A bulk donor with uniaxial chiral spin–orbit coupling, in a Zeeman field

In effective atomic units, H = ½p² + 0.6(σ_xp_x + σ_yp_y) + 0.2σ_zp_z − 0.2σ_z − 1/r, with Pauli matrices σ. Enclose E, the lowest level with J_z = L_z + σ_z/2 = 1/2, in the 3D continuum.

Bounds, including intermediate ones, are rounded outwards (lower ones down, upper ones up). Gaps and percentages come from the printed numbers.

Without the attraction, H₀ has the lowest band ½p² − √((0.6p_x)² + (0.6p_y)² + (0.2p_z − 0.2)²). At its minimum the spin makes an angle with the field whose cosine is 0.625, and the energy is E₀ = −0.6²/2 − 0.2²/0.64 = −0.2425.

Absorbing the coupling into a matrix gauge field costs at most (0.04 + 0.36 + 0.36)/2, so the diamagnetic inequality gives E ≥ −0.5 − 0.38 − 0.2 = −1.08. Giving 0.315p² to the attraction puts its lowest level in this sector, n = 1, at −0.5/0.63. Then the band of H₀ − 0.315p² starts at −0.6²/0.74 − 0.37·0.2²/0.64 ≥ −0.5097. Together, E ≥ −1.3034. From above, the trial function e^(−λr) with nℓ, m, spin = 1s, 0, ↑ has ⟨H⟩ = 0.5λ² − λ − 0.2, and λ = 1 gives E ≤ −0.7.

To prove E ≥ ε, show that H − ε has no negative eigenvalue. For a share t of the kinetic energy, write H − ε = [t(p² + λ²)/2 − 1/r] + W. The bracket is diagonal in the Sturmians, which are Coulomb functions with the common exponent λ and ⟨1/r⟩ = 1, here times i^ℓ. Its entries are tλn − 1, with n = radial nodes + ℓ + 1, so only the first few are negative. If W ≥ 0, then W ≥ WP(PWP)⁻¹PW for any projector P (Aronszajn), and with P on a few Sturmians that leaves a finite matrix. For one function φ, with w = ⟨s, Wφ⟩ on each Sturmian s, the determinant changes sign, so that one negative eigenvalue is lifted, if ⟨φ, Wφ⟩ + Σw²/(tλn − 1) < 0. Sturmians left out of a table have w = 0.

Take t = 0.53, λ = 1.5 and ε = −1.009. Then the band of H₀ − 0.265p² starts at −0.6²/0.94 − 0.47·0.2²/0.64 ≥ −0.41236. That is at least ε + tλ²/2 = −0.41275, so W ≥ 0. For the single Sturmian φ with nℓ, m, spin = 1s, 0, ↑,
  Wφ = [0.705/r − 0.116 + 0.6(σ_xp_x + σ_yp_y) + 0.2σ_zp_z − 0.2σ_z]φ.
The table has each operator's element between s and φ at λ = 1. By scaling, w is their sum with the weights −0.116/1.5 ≈ −0.077333, 0.6, 0.2 and −0.2/1.5 ≈ −0.13333, plus 0.705 for s = φ.
s (nℓ, m, spin) | overlap | σ_xp_x + σ_yp_y | σ_zp_z | σ_z | w | tλn − 1 | w²/(tλn − 1)
1s, 0, ↑ | 1 | 0 | 0 | 1 | 0.4943 | −0.205 | −1.192
2s, 0, ↑ | −√2/2 | 0 | 0 | −√2/2 | 0.1490 | 0.59 | 0.03763
2p, 1, ↓ | 0 | −1 | 0 | 0 | −0.6000 | 0.59 | 0.6102
2p, 0, ↑ | 0 | 0 | √2/2 | 0 | 0.1414 | 0.59 | 0.03389
The last column and ⟨φ, Wφ⟩ = 0.4943 add up to −0.016 < 0. That lifts the bracket's only negative entry, so E ≥ −1.009.

A mixture φ = Σ c·s does better, at t = 0.57, λ = 1.3 and ε = −0.933. Then the band of H₀ − 0.285p² starts at −0.6²/0.86 − 0.43·0.2²/0.64 ≥ −0.44548. That covers ε + tλ²/2 = −0.45135. With ⟨X⟩ for ⟨s, Xφ⟩ at λ = 1.3,
  w = ⟨s, Wφ⟩ = 0.559·n·c + 0.088⟨1⟩ + 0.6⟨σ_xp_x + σ_yp_y⟩ + 0.2⟨σ_zp_z⟩ − 0.2⟨σ_z⟩.
s (nℓ, m, spin) | c | ⟨1⟩ | ⟨σ_xp_x + σ_yp_y⟩ | ⟨σ_zp_z⟩ | ⟨σ_z⟩ | w | tλn − 1 | w²/(tλn − 1)
1s, 0, ↑ | 20 | 15.929 | −5.0000 | −1.4142 | 15.929 | 6.1131 | −0.259 | −144.29
2s, 0, ↑ | −1 | −12.417 | 0 | 0 | −12.417 | 0.27270 | 0.482 | 0.154
2p, 1, ↓ | 5 | 7.6923 | −20.000 | 0 | −7.6923 | −4.1946 | 0.482 | 36.503
2p, 0, ↑ | −2 | −3.07692 | 0 | 14.1421 | −3.07692 | 0.93704 | 0.482 | 1.8217
3s, 0, ↑ | 0 | 0.94211 | 2.8868 | 0.81650 | 0.94211 | 1.7899 | 1.223 | 2.6196
3p, 1, ↓ | 0 | −3.84615 | 1.41421 | 0 | 3.84615 | −0.25917 | 1.223 | 0.0549
3p, 0, ↑ | 0 | 1.5385 | 0 | −1.0000 | 1.5385 | −0.37231 | 1.223 | 0.113
3d, 1, ↓ | 0 | 0 | 2.82843 | −5.00000 | 0 | 0.69706 | 1.223 | 0.397
3d, 0, ↑ | 0 | 0 | 4.0825 | −2.3094 | 0 | 1.9876 | 1.223 | 3.2302
Here Σ cw = 99.14 and the last column sums to −99.40. Their total is negative, so E ≥ −0.933.

Now P takes all Sturmians with n ≤ N. The upper bound is Rayleigh–Ritz's in the same shells, with its own λ, and both are checked in interval arithmetic.
N | functions | λ | t | lower | upper | gap/binding | seconds, given λ
1 | 1 | 1.4 | 0.57 | −1.006 | −0.70 | 0.45 | 0.009
2 | 4 | 1.3 | 0.57 | −0.9302 | −0.911 | 0.028 | 0.009
3 | 9 | 1.3 | 0.568 | −0.92520 | −0.9228 | 0.0035 | 0.01
5 | 25 | 1.3 | 0.568 | −0.9245542 | −0.9245419 | 1.8e-5 | 0.01
7 | 49 | 1.3 | 0.56 | −0.924551177 | −0.924551121 | 8.2e-8 | 0.01
The binding energy obeys 0.682051121 ≤ E₀ − E ≤ 0.682051177, and relative gaps use its lower end. The earlier lower bounds fall short of the best upper one by 23% (diamagnetic inequality), 56% (shared kinetic energy), 12% (one-function projection) and 1.2% (mixture).

Perturbation theory from −1/2 adds −0.2 at first order, and −0.38 (ℓ = 1) at second order. Its total, −1.080, is below the best lower bound by 23% of the binding energy.

Keeping only the lowest angular momenta, at N = 5 and the same λ, with t searched afresh:
max ℓ | its weight in ψ at N = 7 (uncertified) | lower | upper
0 | 0.8214 | −1.003 | −0.69
1 | 0.1697 | −0.9285 | −0.9166
2 | 0.0081 | −0.92498 | −0.9235
3 | 7.8e-4 | −0.924568 | −0.924507

The best Ritz function's moments (uncertified), with the first trial's in brackets, are ⟨1/r⟩ ≈ 1.13 (1.00), ⟨r⟩ ≈ 1.29 (1.50), ⟨σ_xp_x + σ_yp_y⟩ ≈ −0.698 (0), ⟨σ_zp_z⟩ ≈ −0.128 (0) and ⟨σ_z⟩ ≈ 0.691 (1.00).

Other levels, bounded the same way:
sector | level | lower | upper | level − E ≥ | ≤
J_z = −1/2 | 1 | −0.74540 | −0.74539 | 0.17915 | 0.17917
J_z = 3/2 | 1 | −0.51812 | −0.51811 | 0.40643 | 0.40645
J_z = −3/2 | 1 | −0.46543 | −0.46542 | 0.45912 | 0.45914

The sector's lowest level of H + gσ_z is concave in g, and its slope is the mean ⟨σ_z⟩. So the chords between lower bounds at ±g and E ≤ −0.924551121 enclose that mean.
g | lower at g | lower at −g | mean ≥ | ≤
0.06 | −0.884576239 | −0.967376159 | 0.666 | 0.714
0.006 | −0.920416526 | −0.928714246 | 0.6890 | 0.6939
0.0006 | −0.924136424 | −0.924966214 | 0.69116 | 0.69183